An electron in a disc with a magnetic field and a Neumann wall: local-energy bounds

In effective atomic units, H = ½(−i∇ + A)² acts in the 2D continuum region r < 6, with ∂ψ/∂r = 0 at r = 6. The vector potential A_φ = 0.05r describes a uniform field B = 0.1. States go as e^(imφ). Bound E, the second level with m = −3, from both sides. Levels are counted within that sector.

Bounds, including intermediate ones, are rounded outwards (lower ones down, upper ones up). Gaps and shortfalls come from the printed numbers.

Here ½(m/r + A_φ)² = 4.5/r² − 0.15 + 0.00125r². Since −0.15 + 0.00125r² ≥ −0.15, and the second level without it is at least 0.8922, E ≥ 0.7422.

Put r = 6x and write the radial function as r³ f(x). On 0 < x < 1,
  Hf = [−25x f″ − 175f′ − (270x − 81x³)f]/(1800x).
The boundary condition is f′(1) = −3f(1). Any such f with one simple node and a bounded local energy e = Hf/f is the second eigenfunction of H − e, with eigenvalue 0, so E lies between the extremes of e. The node is put at x = 4/5. For e to stay finite, f needs f′(0) = 0 and f″(4/5) = −(35/4)f′(4/5).

Degree 4 allows:
  f = (4 − 5x)(20 + 25x − 88x² + 45x³) = 80 − 477x² + 620x³ − 225x⁴,
  f′ = −954x + 1860x² − 900x³,
  f″ = −954 + 3720x − 2700x²,
  1800x·Hf = 169200x − 418500x² + 360270x³ − 167400x⁴ + 22113x⁵ + 50220x⁶ − 18225x⁷,
  e = (4700 − 5750x + 2820x² − 1125x³ − 792x⁴ + 405x⁵)/(4000 + 5000x − 17600x² + 9000x³).
Expand both polynomials in x^j(1 − x)^(5 − j):
j | numerator | denominator | ratio
0 | 4700 | 4000 | 1.175
1 | 17750 | 25000 | 0.710
2 | 26820 | 42400 | 0.633
3 | 19835 | 26200 | 0.757
4 | 5918 | 5200 | 1.138
5 | 258 | 400 | 0.645
The denominators are positive, so f has no other zero and e is a weighted mean of the ratios. Rows 2 and 0, rounded outwards, prove 0.632 ≤ E ≤ 1.175.

Degree 6 does better:
  f = (4 − 5x)(28 + 35x − 80x² − 71x³ + 141x⁴ − 50x⁵) = 112 − 495x² + 116x³ + 919x⁴ − 905x⁵ + 250x⁶,
  f′ = −990x + 348x² + 3676x³ − 4525x⁴ + 1500x⁵,
  f″ = −990 + 696x + 11028x² − 18100x³ + 7500x⁴,
  1800x·Hf = 167760x − 78300x² − 776278x³ + 1213055x⁴ − 738225x⁵ + 253746x⁶ + 6939x⁷ − 73305x⁸ + 20250x⁹,
  e = (41940 + 32850x − 153007x² + 112005x³ − 44550x⁴ + 7749x⁵ + 11421x⁶ − 4050x⁷)/(50400 + 63000x − 144000x² − 127800x³ + 253800x⁴ − 90000x⁵).
Expand both polynomials in x^j(1 − x)^(7 − j):
j | numerator | denominator | ratio
0 | 41940 | 50400 | 0.832
1 | 326430 | 415800 | 0.785
2 | 924833 | 1292400 | 0.716
3 | 1307620 | 1861200 | 0.703
4 | 998300 | 1326600 | 0.753
5 | 389549 | 468000 | 0.832
6 | 66934 | 81000 | 0.826
7 | 4358 | 5400 | 0.807
Rows 3 and 5, rounded outwards, prove 0.702 ≤ E ≤ 0.833. Subdivision sharpens that to 0.735 ≤ E ≤ 0.833, with e least near x = 0.43.

The next level in the sector is Δ ≈ 0.893 higher. Polynomials that share a numerical solution's node, near x = 0.7933, are fitted to flatten e about its energy. Checked exactly, they give:
degree | lower | upper | gap/Δ | seconds
6 | 0.754 | 0.776 | 0.025 | 0.01
8 | 0.7606 | 0.7623 | 0.0019 | 0.02
10 | 0.761535 | 0.761618 | 9.3e-5 | 0.02
12 | 0.7615766 | 0.7615792 | 2.9e-6 | 0.04
15 | 0.7615778646 | 0.7615778728 | 9.2e-9 | 0.07

At E ≈ 0.7616 the eigenfunction's series begins 1 − 4.10x² + 6.81x⁴, and f/112 begins 1 − 4.42x² + 1.04x³ + 8.21x⁴ − 8.08x⁵. The printed f of degree 6 has ⟨r⟩ ≈ 3.742, against 3.749 for the eigenfunction (both uncertified). Its bounds are 0.11 Δ apart, while its mean energy is only 2.5e-4 Δ below E (from unrounded values). With the node held at 4/5, the fit of degree 15 gives only 0.739 ≤ E ≤ 0.831, a gap of 0.10 Δ. The comparison bound falls short of the best upper bound by 0.022 Δ (potential's minimum).

Local-energy bounds on the same level as the outer wall moves:
outer wall's r | lower | upper
4.2 | 1.68042 | 1.68043
5.4 | 0.96720 | 0.96721
6 | 0.76157 | 0.76158
7.8 | 0.41067 | 0.41068